The saturation field of the spin-3/2 XXZ chain with single-ion anisotropy

Each site n ∈ ℤ has a spin Sₙ of length 3/2 (ħ = 1), and

H = H₀ − h Sᶻ_total, with H₀ = Σₙ [SˣₙSˣₙ₊₁ + SʸₙSʸₙ₊₁ + 0.5 [SᶻₙSᶻₙ₊₁ + (Sᶻₙ)²]].

Bracket h_sat, the least h at which the polarized state is a ground state.

Upper bounds are rounded up, after adding a tiny safety margin.

The polarized state has ⟨H₀⟩ = 2.25 per site. A magnon (one spin lowered by a step) of momentum k costs h + T(k), with T(k) = −2.5 + 3 cos k.

With u = cos k, h + T = h + 3u − 2.5. This is h + 0.5 at k = 0 and h − 5.5 at k = π. Over all k, the largest root in h occurs at k = π. Below it a magnon lowers the energy, so h_sat ≥ h₁ = 5.5, where h + T = 3(u + 1).

For each spin let ν = s − Sᶻ and β = S⁺/√(2s). Then, summing the quadratic form over sites, H = const + β†(h + T)β + V, with

V = Σₙ [0.5 νₙνₙ₊₁ + (h − 1) νₙ(νₙ − 1)/3].

At h = 5.5, with |A|² = A†A, β†(h + T)β = Σₙ [(1/2) |S⁺ₙ + S⁺ₙ₊₁|²]. Every part is nonnegative at h₁, so h_sat = h₁ exactly.

For comparison, H is the sum of the translates of

K = Sˣ₁Sˣ₂ + Sʸ₁Sʸ₂ + (1/2) Sᶻ₁Sᶻ₂ + (1/4) [(Sᶻ₁)² + (Sᶻ₂)²] − h[(1/2) (Sᶻ₁ + Sᶻ₂)],

whose polarized state lies below all its states with 1, 2, 3 and 4 magnons beyond h ≈ 5.50000, 4.449, 3.369 and 2.225 respectively (no larger number needs more than the highest of these), so h_sat ≤ 5.50001.

With coupling g on (Sᶻₙ)², the cluster S₁…S₄ confirms each h₁ as h_sat to 0.00001:

g | h₁ | reached at
−0.5 | 3.5 | k = π
0.25 | 5 | k = π
0.75 | 6 | k = π
1 | 6.5 | k = π
1.5 | 7.5 | k = π
2 | 8.5 | k = π